H₂⁺ at a bond length of 4 in a spheroidal cavity and in an electric field: a lower bound from the local energy, built term by term

An electron moves around two fixed nuclei on the z axis: A, of charge 1, at z = −2, and B, of charge 1, at z = 2. Its distances are a from A and b from B. An electric field of −0.6 is parallel to z. A hard wall confines it to a + b ≤ 16. E is the ground-state energy. In atomic units, without the constant Coulomb energy between A and B,
  H = −∇²/2 + V, with V = −1/a − 1/b − 3z/5.
A large variational calculation gives E ≈ −3.508978 (computed). The task is to prove a lower bound without a basis set.

Use the prolate spheroidal coordinates λ = (a + b)/4 and μ = (a − b)/4, and let p = λ² − μ², so that 1 ≤ λ ≤ 4, −1 ≤ μ ≤ 1 and V = −λ/p − 6λμ/5. The lowest state is unique and has no nodes, so it is a function of λ and μ. With Δ = ∇²,
  |∇λ|² = (λ² − 1)/(4p), |∇μ|² = (1 − μ²)/(4p), ∇λ·∇μ = 0, Δλ = λ/(2p), Δμ = −μ/(2p).

The local energy of φ = exp(−S) is
  W = Hφ/φ = V + ΔS/2 − |∇S|²/2.
For any state ψ of this form, integration by parts gives ⟨ψ|H − W|ψ⟩ = ∫|∇ψ − ψ∇φ/φ|²/2 ≥ 0, so E ≥ inf W (Barta's inequality). Here S must be finite inside the region. It may have cusps, but no kink across a surface, which would add a delta function to W. W is concave in the coefficients of S, so optimizing them is a convex problem with one constraint for each configuration, and only a few constraints are active. Adding a multiple of f to S changes W at the rate Δf/2 − ∇S·∇f. It can raise the best bound by at most its coefficient times the sum of these rates, weighted by the active constraints' Lagrange multipliers. Limits are for ε → 0⁺. Where W diverges, the constraint is that its leading coefficient is not negative, and the rates are those of that coefficient. The rates use the printed coefficients. Multipliers and optimized values are only computed. The multipliers add up to 1, apart from those where W diverges, and negligible ones are left out. “Proved” means that W ≥ the bound, with its denominators cleared, was verified rigorously for all configurations by Bernstein subdivision. Proved bounds are rounded down, and the gaps and their percentages come from the bounds and E as printed.

Start with S = αλ + βμ + γ ln(4 − λ), for which
  W = −β²(1 − μ²)/(8p) + (α − 4)λ/(4p) − βμ/(4p) − 6λμ/5 − γλ/(4p(4 − λ)) − γ(λ² − 1)/(8p(4 − λ)²) − (α − γ/(4 − λ))²(λ² − 1)/(8p).
With γ = −0.02, β = 0 and α = 4, E ≥ −6.7 is proved, which leaves a gap of 3.2 to the computed E.
At the optimum, the active constraints are:
  (1) λ = 3.87, μ = 1 (on the axis, 5.7 from B): multiplier 1
  (2) λ = 1, μ = ε − 1 (at A): εW → α/8 + β/8 − γ/24 − 1/2, multiplier 4
  (3) λ = 1 + ε, μ = 1 (at B): εW → α/8 − β/8 − γ/24 − 1/2, multiplier 3.8
Constraint (1) lies on μ = 1, where
  W = −6λ/5 − γλ/(4(4 − λ)(λ² − 1)) − γ/(8(4 − λ)²) − β/(4(λ² − 1)) + (α − 4)λ/(4(λ² − 1)) − (α − γ/(4 − λ))²/8.

Each new term comes from a scan of simple ones, with constants sized from the variational wave function. Every candidate in turn is added, with all the coefficients roughly optimized, and one is picked by how much of the gap it closes, with a penalty for a long Δf. The other candidates shown are sampled afterwards, favouring those that gain, but leaving out any that beat it or nearly tie. Pairs of the candidates shown are tried too, though some may be skipped. A pair is kept only if it looks clearly better than those tried that include the term picked and have no tiny coefficient. The search also tries dropping a term that it added earlier, or changing any constant in it. These tries are reported only when they are adopted.

Round 1. About 50 candidates are tried for a term δf, including these:
  f = μ⁶, Δf = 3(5μ⁴ − 7μ⁶)/(2p).
  f = μ²/λ², Δf = (1/λ² − 3μ²/λ⁴ − 2μ²/λ²)/(2p).
  f = ln(6 − λ), Δf = ((1 − λ²)/(6 − λ)² − 2λ/(6 − λ))/(4p).
  f = ln(1 + λ + μ), Δf = (2(λ − μ)/(1 + λ + μ) + (μ² − λ²)/(1 + λ + μ)²)/(4p).
  f = μ²/λ, Δf = (1/λ − μ²/λ³ − 3μ²/λ)/(2p).
With all the coefficients optimized again:
  f | rates at (1), (2), (3) | weighted sum | best δ | bound
  μ⁶ | −0.11, −0.75, −0.75 | −6.0 | −0.74 | −4.4
  μ²/λ² | 0.034, −0.5, −0.5 | −3.9 | −1.8 | −4.0
  ln(6 − λ) | 0.43, −0.025, −0.025 | 0.24 | 25 | −4.5
  ln(1 + λ + μ) | −0.17, 0.25, 0 | 0.83 | 13 | −3.9
  μ²/λ | 0.060, −0.38, −0.38 | −2.9 | −2.0 | −4.0
Keep ln(1 + λ + μ), so that S = αλ + βμ + γ ln(4 − λ) + δ ln(1 + λ + μ).
With δ = 13, γ = −1, β = −10 and α = −3.7, E ≥ −3.92 is proved, which leaves a gap of 0.41.
At the optimum, the active constraints are:
  (1) λ = 3.4, μ = 1 (on the axis, 4.8 from B): multiplier 0.977
  (2) λ = 1, μ = 0.7 (between A and B, 0.60 from B): multiplier 0.02
  (3) λ = 1.23, μ = −1 (on the axis, 0.46 from A): multiplier 0.003
  (4) λ = 4 − ε, μ = 0 (at the wall, in the midplane): ε²W → −15γ²/128 − 15γ/128, multiplier 2.8
Constraint (2) lies on λ = 1, where
  W = −6μ/5 + (3α − γ − 12)/(12(1 − μ²)) − βμ/(4(1 − μ²)) + δ/(4(1 − μ²)(2 + μ)) − δμ/(4(1 − μ²)(2 + μ)) − δ/(8(2 + μ)²) − (β + δ/(2 + μ))²/8.

Round 2. About 40 candidates are tried for a term ηf, including these:
  f = μ³, Δf = 3(μ − 2μ³)/(2p).
  f = μ³/λ, Δf = (3μ/λ − μ³/λ³ − 6μ³/λ)/(2p).
  f = ln(5 − λ), Δf = ((1 − λ²)/(5 − λ)² − 2λ/(5 − λ))/(4p).
  f = ln(1 + λ), Δf = 1/(4(λ² − μ²)).
  f = λμ⁴, Δf = 3λ(2μ² − 3μ⁴)/(2p).
  f = λ², Δf = (3λ² − 1)/(2p).
  f = λμ, Δf = 0.
With all the coefficients optimized again:
  f | rates at (1), (2), (3), (4) | weighted sum | best η | bound
  μ³ | −0.071, 1.9, 1.5, 0 | −0.027 | −1.1 | −3.91
  μ³/λ | −0.013, 1.8, 0.26, 0 | 0.024 | 0.89 | −3.91
  ln(5 − λ) | −0.041, −0.12, 0.31, 0 | −0.042 | −5.1 | −3.73
  ln(1 + λ) | −0.0094, 0.25, −0.57, 0 | −0.0059 | −5.5 | −3.90
  λμ⁴ | −0.33, 2.2, −3.6, 0 | −0.29 | −0.62 | −3.80
  λ² | 0.16, 0.98, −2.7, 0 | 0.17 | 0.37 | −3.85
  λμ | −0.094, 1.3, 1.8, 0 | −0.060 | −1.8 | −3.86
Keep ln(5 − λ), so that S = αλ + βμ + γ ln(4 − λ) + δ ln(1 + λ + μ) + η ln(5 − λ).
With η = −5, δ = 16.6, γ = −0.96, β = −10 and α = −7.22, E ≥ −3.74 is proved, which leaves a gap of 0.23.
At the optimum, the active constraints are:
  (1) λ = 3.44, μ = 1 (on the axis, 4.9 from B): multiplier 0.8493
  (2) λ = 1, μ = 0.88 (between A and B, 0.24 from B): multiplier 0.12
  (3) λ = 1.26, μ = −1 (on the axis, 0.52 from A): multiplier 0.03
  (4) λ = 3.98, μ = −1 (on the axis, 6.0 from A): multiplier 0.0007
Constraint (3) lies on μ = −1, where
  W = −δ/(8λ²) + 6λ/5 − γλ/(4(4 − λ)(λ² − 1)) − γ/(8(4 − λ)²) − ηλ/(4(5 − λ)(λ² − 1)) − η/(8(5 − λ)²) + δ/(4λ(λ² − 1)) + (β + δ)/(4(λ² − 1)) + (α − 4)λ/(4(λ² − 1)) − (δ/λ + α − γ/(4 − λ) − η/(5 − λ))²/8.

Round 3. About 25 candidates are tried for a term ζf, including these:
  f = 1/λ, Δf = −1/(2λ³p).
  f = λμ⁴.
  f = μ⁵, Δf = 5(2μ³ − 3μ⁵)/(2p).
  f = μ²/(1 + λ), Δf = (2(1 − 3μ²)/(1 + λ) − 2λμ²/(1 + λ)² + 2μ²(λ² − 1)/(1 + λ)³)/(4p).
  f = μ²/(10 + λ), Δf = (2(1 − 3μ²)/(10 + λ) − 2λμ²/(10 + λ)² + 2μ²(λ² − 1)/(10 + λ)³)/(4p).
  f = μ³/λ.
With all the coefficients optimized again:
  f | rates at (1), (2), (3), (4) | weighted sum | best ζ | bound
  1/λ | 0.015, −1.1, 0.99, 0.79 | −0.089 | −2.6 | −3.674
  λμ⁴ | −0.43, 2.1, −3.5, −13 | −0.23 | −0.44 | −3.645
  μ⁵ | −0.12, 2.0, 2.1, 0.084 | 0.20 | 0.17 | −3.703
  μ²/(1 + λ) | −0.0020, −0.016, −0.086, 0.50 | −0.0058 | −1.2 | −3.721
  μ²/(10 + λ) | −0.0027, 0.029, −0.065, 0.061 | −0.00072 | −5.7 | −3.724
  μ³/λ | −0.0048, 0.10, 0.022, −0.77 | 0.0080 | no gain (meaning under about 1% of what is left to gain)
Keep λμ⁴, so that S = αλ + βμ + γ ln(4 − λ) + δ ln(1 + λ + μ) + η ln(5 − λ) + ζλμ⁴.
With ζ = −0.44, η = −4.6, δ = 18, γ = −0.96, β = −9 and α = −6.8, E ≥ −3.651 is proved, which leaves a gap of 0.14.
At the optimum, the active constraints are:
  (1) λ = 3.43, μ = 0.98 (4.9 from B): multiplier 0.859
  (2) λ = 1, μ = 0.88 (between A and B, 0.24 from B): multiplier 0.12
  (3) λ = 1.3, μ = −0.97 (0.66 from A): multiplier 0.02
  (4) λ = 3.975, μ = −0.7 (6.6 from A): multiplier 0.001

Round 4. About 18 candidates are tried for a term κf, including these:
  f = μ/λ, Δf = −(μ/λ³ + μ/λ)/(2p).
  f = 1/λ², Δf = (1/λ² − 3/λ⁴)/(2p).
  f = μ³/λ.
  f = μ²/λ².
  f = μ²/(1 + λ).
  f = μ⁶.
With all the coefficients optimized again:
  f | rates at (1), (2), (3), (4) | weighted sum | best κ | bound
  μ/λ | 0.011, −0.96, −0.75, −0.42 | −0.12 | −1.3 | −3.590
  1/λ² | 0.011, −2.2, 1.5, 0.31 | −0.22 | −2.5 | −3.573
  μ³/λ | 0.0046, −0.067, −0.47, −0.20 | −0.014 | no gain
  μ²/λ² | 0.0082, −1.4, 1.2, 0.15 | −0.14 | −0.81 | −3.604
  μ²/(1 + λ) | 0.0026, −0.079, 0.11, 0.18 | −0.0049 | no gain
  μ⁶ | −0.054, 2.3, −0.73, −0.0016 | 0.22 | 0.34 | −3.597
Keep 1/λ², so that S = αλ + βμ + γ ln(4 − λ) + δ ln(1 + λ + μ) + η ln(5 − λ) + ζλμ⁴ + κ/λ².
With κ = −2.5, ζ = −0.6, η = −5.5, δ = 2.5, γ = −0.89, β = −4.7 and α = −4.56, E ≥ −3.576 is proved, which leaves a gap of 0.067.
At the optimum, the active constraints are:
  (1) λ = 3.19, μ = 0.97 (4.4 from B): multiplier 0.86991
  (2) λ = 3.82, μ = 0.92 (5.8 from B): multiplier 0.12
  (3) λ = 1.12, μ = 0.77 (0.70 from B): multiplier 0.01
  (4) λ = 1.03, μ = −1 (on the axis, 0.060 from A): multiplier 0.00009

Round 5. About 6 candidates are tried for a term νf, including these:
  f = μ⁴/λ², Δf = 3(2μ²/λ² − μ⁴/λ⁴ − 3μ⁴/λ²)/(2p).
  f = 1/(1 + λ − μ), Δf = −1/(2(1 + λ − μ)³(λ − μ)).
  f = ln(1.05 − μ), Δf = (2μ/(1.05 − μ) − (1 − μ²)/(1.05 − μ)²)/(4p).
  f = μ²/λ².
With all the coefficients optimized again:
  f | rates at (1), (2), (3), (4) | weighted sum | best ν | bound
  μ⁴/λ² | −0.0047, 0.038, 1.1, −21 | 0.0096 | 0.71 | −3.568
  1/(1 + λ − μ) | −0.0092, 0.084, 0.21, 0.092 | 0.0042 | 4.0 | −3.557
  ln(1.05 − μ) | −0.021, −0.20, −2.7, −2.0 | −0.069 | −0.070 | −3.569
  μ²/λ² | −0.0042, 0.042, 0.58, −13 | 0.0060 | 1.5 | −3.564
Keep 1/(1 + λ − μ), so that S = αλ + βμ + γ ln(4 − λ) + δ ln(1 + λ + μ) + η ln(5 − λ) + ζλμ⁴ + κ/λ² + ν/(1 + λ − μ).
With ν = 4, κ = −2.8, ζ = −0.36, η = −5.6, δ = 7, γ = −0.88, β = −8.96 and α = −5.32, E ≥ −3.559 is proved, which leaves a gap of 0.050.
A further scan has too few forms of term left, so stop here.

In all, S = −5.32λ − 8.96μ − 0.88 ln(4 − λ) + 7 ln(1 + λ + μ) − 5.6 ln(5 − λ) − 0.36λμ⁴ − 2.8/λ² + 4/(1 + λ − μ)
gives E ≥ −3.559. The gap is 1.6% of the first one. Optimized, all the terms give −3.557, and leaving out one that was added earlier would give:
  without ln(1 + λ + μ): −3.569
  without ln(5 − λ): −3.75
  without λμ⁴: −3.651
  without 1/λ²: −3.598